A lower bound on the ²D° energy of Te⁴⁷⁺, starting from three moments of the distance between electrons

In Te⁴⁷⁺, N = 5 electrons move around a fixed nucleus of charge Z = 52. In atomic units their nonrelativistic Hamiltonian is H = Σ h_i + Σ 1/r_ij, with h = −½∇² − Z/r and the second sum over the 10 pairs. We bound E, the lowest energy with total spin S = 1/2, orbital angular momentum L = 2 and odd parity, in the continuum and not just in a basis set. H conserves those and the z components of S and L, so we fix them all. States and levels of H always mean those of this sector. Working is shown rounded, but the final bounds have been verified in interval arithmetic from the exact integrals. Bounds on E are rounded outwards, and the windows between them come from the printed numbers. Some other working uses unrounded values, so its last digits may not match, and a number printed as zero may only be small.

Shells and pairs
The levels of h are −Z²/2n², which is −1352 for the K shell (1s) and −338 for the L shell (2s and 2p). Call everything orthogonal to them external, or X. There h ≥ −Z²/18 = −150.2. The lowest occupation of the shells is K²L³, with a one-electron energy of −(11/8)Z² = −3718. Its only ²D° term comes from the configuration 1s² 2p³.

The mean of any function of r₁₂ in a pair state is a combination of the direct and exchange radial integrals F^k and G^k of its k-th Legendre component. For Z = 1 these are:
integral | r₁₂ | 1/r₁₂ | 1/r₁₂²
F⁰(1s,1s) | 35/16 | 5/8 | 2/3
F⁰(1s,2s) | 1007/162 | 17/81 | 0.09007
G⁰(1s,2s) | −896/19683 | 16/729 | 512/10935
F⁰(1s,2p) | 2549/486 | 59/243 | 0.08833
G¹(1s,2p) | −896/2187 | 112/2187 | 256/3645
F⁰(2s,2s) | 2167/256 | 77/512 | 4/105
F⁰(2s,2p) | 2001/256 | 83/512 | 17/420
G¹(2s,2p) | −837/256 | 45/512 | 3/56
F⁰(2p,2p) | 1815/256 | 93/512 | 11/210
F²(2p,2p) | −165/256 | 45/512 | 2/21

They scale as 1/Z, Z and Z². Here are the pair states at Z = 52, with the mean number of pairs that the ²D° term has in each.
pair | number | integrals | ⟨r₁₂⟩ | ⟨1/r₁₂⟩ | ⟨1/r₁₂²⟩
1s² ¹S | 1 | F⁰ | 0.04207 | 32.50 | 1803
1s2s ¹S | 0 | F⁰ + G⁰ | 0.1187 | 12.05 | 370.1
1s2s ³S | 0 | F⁰ − G⁰ | 0.1204 | 9.772 | 116.9
1s2p ¹P° | 3/2 | F⁰ + (1/3)G¹ | 0.09824 | 13.51 | 302.1
1s2p ³P° | 9/2 | F⁰ − (1/3)G¹ | 0.1035 | 11.74 | 175.5
2s² ¹S | 0 | F⁰ | 0.1628 | 7.820 | 103.0
2s2p ¹P° | 0 | F⁰ + (1/3)G¹ | 0.1294 | 9.953 | 157.7
2s2p ³P° | 0 | F⁰ − (1/3)G¹ | 0.1713 | 6.906 | 61.16
2p² ¹S | 0 | F⁰ + (2/5)F² | 0.1314 | 11.27 | 244.6
2p² ³P | 3/2 | F⁰ − (1/5)F² | 0.1388 | 8.531 | 90.13
2p² ¹D | 3/2 | F⁰ + (1/25)F² | 0.1358 | 9.628 | 151.9
The pairs 2s² ¹S and 2p² ¹S have the same symmetry. The element between them, −G¹(2s,2p)/√3, is 0.03630 for r₁₂ and −2.639 for 1/r₁₂.

The upper bound
Summed over the pairs, the repulsion is 32.50 + (3/2)·13.51 + (9/2)·11.74 + (3/2)·8.531 + (3/2)·9.628 = 132.8, so the hydrogenic state has the energy −3585.2. With Z − q in place of Z in its orbitals, it has −(11/8)(Z² − q²) + 2.554(Z − q). That is least at q = 0.929, and gives E ≤ −3586.3. Hydrogenic orbitals with the separate charges 51.6 for 1s and 49.7 for 2p give E ≤ −3587.3.

A first lower bound
Bazley's inequality says that 1/r₁₂ ≥ Π(Π r₁₂ Π)⁻¹Π for any projector Π on pair states. For each pair we may choose Π according to where the other electrons are, since that commutes with everything that acts on the pair. Take Π to project on the KK, KL or LL pair states, whichever makes the number of K electrons 2. The resulting Hamiltonian conserves the occupation of the shells. With two K electrons, each pair within the K and L shells keeps a repulsion of 1/⟨r₁₂⟩. The exception is 2s² ¹S with 2p² ¹S, whose 2 × 2 matrix has to be inverted. That gives them 6.546 and 8.111, with −1.809 between them. All other pairs keep nothing.

In K²L³ the repulsion kept is 23.77 + (3/2)·10.18 + (9/2)·9.663 + (3/2)·7.203 + (3/2)·7.361 = 104.4, which gives an energy of −3613.6. In K²L²X, the K and L electrons must have spin 0 or 1. Of such terms, 1s² 2s² with 1s² 2p² ¹S keeps the least repulsion, 23.77 + 8.427 + 3·8.305 + 6.546 = 63.7 in 1s² 2s², likewise 71.1 in 1s² 2p², and −1.8 between them. The lower eigenvalue of that matrix is 63.2. In the same way, each other occupation that occurs in the sector has a floor under its energy.
occupation | one-electron energy ≥ | lowest term | repulsion kept | floor
K²L²X | −3530.2 | 1s² 2s² with 1s² 2p² ¹S | 63.2 | −3467.0
K²LX² | −3342.4 | 1s² 2s ²S | 40.4 | −3302.0
KL⁴ | −2704.0 | – | 0 | −2704.0
KL³X | −2516.2 | – | 0 | −2516.2
KL²X² | −2328.4 | – | 0 | −2328.4
L⁵ | −1690.0 | – | 0 | −1690.0
L⁴X | −1502.2 | – | 0 | −1502.2
L³X² | −1314.4 | – | 0 | −1314.4
Of the remaining occupations that symmetry doesn't rule out, K²X³ has the lowest floor, −3130.9.
Every floor is higher, so E ≥ −3613.7.

Spending the spare energy
The other occupations have energy to spare, and we can trade it for more repulsion in the lowest one. Write V = 1/r₁₂, W = Π(Π r₁₂ Π)⁻¹Π and Q = 1 − Π. Bazley's inequality loses Δ = ΠVΠ − W. For any operator Y, expanding (1 − r₁₂Y)†V(1 − r₁₂Y) ≥ 0 gives V ≥ Y + Y† − Y†r₁₂Y. With Y = (1 − τ)W + τVΠ, that is V ≥ ΠVΠ − (1 − τ)²Δ + τ(QVΠ + ΠVQ). The last term takes the pair out of Π, and we remove it by completing a square with any κ > 0:
V ≥ ΠVΠ − (1 − τ)²Δ − τ²σ²/κ − κQ, where σ² = ΠV²Π − (ΠVΠ)².
The best τ is Δκ/(Δκ + σ²), which recovers τΔ. In return, a pair that is outside Π now attracts with strength κ. We use this only where the other electrons' shells are those of K²L³ less a pair in Π, with its own κ and τ for KK, KL and LL pairs, and keep Bazley's inequality elsewhere.

For example, 1s2p ³P° has Δ = 11.74 − 1/0.1035 = 2.07 and σ² = 175.5 − 11.74² = 37.8. For small κ a class of pairs recovers about κΔ²/σ². Q can be divided as well. Let a pair with both electrons external pay κ′ in place of κ. If σ′² is the share of σ² that comes from such states, then σ²/κ becomes (σ² − σ′²)/κ + σ′²/κ′. Finding σ′² takes further exact integrals, beyond the three moments. Summed over the pairs:
pairs | Δ | σ² | σ′² | Δ²/σ²
KK | 8.73 | 746 | 518 | 0.10
KL | 14.3 | 349 | 130 | 0.59
LL | 5.39 | 115 | 66.7 | 0.25

Each other occupation pays for every pair whose removal leaves the same shells as removing a pair from K²L³. Its spare energy, the height of its floor above −3613.6, has to cover both that payment and the gain in the bound.
occupation | spare energy | payment
K²L²X | 146.6 | 2κ_KL + 2κ_LL
K²LX² | 311.6 | κ′_LL
KL⁴ | 909.6 | 4κ_KK + 6κ_KL
KL³X | 1097 | κ_KK + 3κ_KL
KL²X² | 1285 | κ′_KL
L⁵ | 1924 | 10κ_KK
L⁴X | 2111 | 4κ_KK
L³X² | 2299 | κ′_KK

The occupation with the least to spare for each payment is K²L²X. A unit of its spare energy buys at first 0.59/2 = 0.29 from KL pairs or 0.25/2 = 0.13 from LL pairs, if κ′ = κ. It pays nothing for KK pairs, so only the other occupations limit κ_KK. We optimize the prices in several forms, to two digits, and note which occupation has the least left over.
form | κ_KK | κ_KL | κ_LL | κ′_KK | κ′_KL | κ′_LL | least left over | gain
all equal | 33 | 33 | 33 | 33 | 33 | 33 | K²L²X | 14.0
only KK pairs | 190 | 0 | 0 | 190 | 0 | 0 | L⁵ | 6.0
only KK and KL pairs | 120 | 65 | 0 | 120 | 65 | 0 | K²L²X | 15.5
only KK and LL pairs | 190 | 0 | 68 | 190 | 0 | 68 | K²L²X | 10.1
κ′ = κ in each class | 160 | 42 | 22 | 160 | 42 | 22 | KL⁴ | 17.5
all free | 150 | 43 | 19 | 2200 | 1200 | 290 | K²LX² | 21.3

The proof
KK pairs: σ²/κ is 228/150 + 518/2200 = 1.76, so take τ = 0.83 ≈ 8.73/(8.73 + 1.76). The loss is 0.17²·8.73 + 0.83²·1.76 = 1.46.
KL pairs: σ²/κ is 219/43 + 130/1200 = 5.21, so take τ = 0.73 ≈ 14.3/(14.3 + 5.21). The loss is 0.27²·14.3 + 0.73²·5.21 = 3.82.
LL pairs: σ²/κ is 48.2/19 + 66.7/290 = 2.77, so take τ = 0.66 ≈ 5.39/(5.39 + 2.77). The loss is 0.34²·5.39 + 0.66²·2.77 = 1.83.
So K²L³ keeps a repulsion of 132.8 − 7.1 = 125.7, for an energy of −3592.3. After paying, the lowest other floors are −3302.0 − 290 = −3592.0 for K²LX², −3467.0 − 2·43 − 2·19 = −3591.0 for K²L²X and −2704.0 − 4·150 − 6·43 = −3562.0 for KL⁴.

Result
−3592.3 ≤ E ≤ −3587.3. The window of 5.0 is 3.8% of the hydrogenic state's repulsion, where Bazley's inequality alone left 26.4. For comparison, we try the hydrogenic states of six other terms, each at its best q. Two come out below our window, and the higher of those is 1s² 2s 2p² ⁴P. It has a repulsion of 2.390Z, so with q = 0.869 its energy is at most −3594.7. That proves that the lowest ²D° state lies at least 2.4 above the lowest ⁴P state.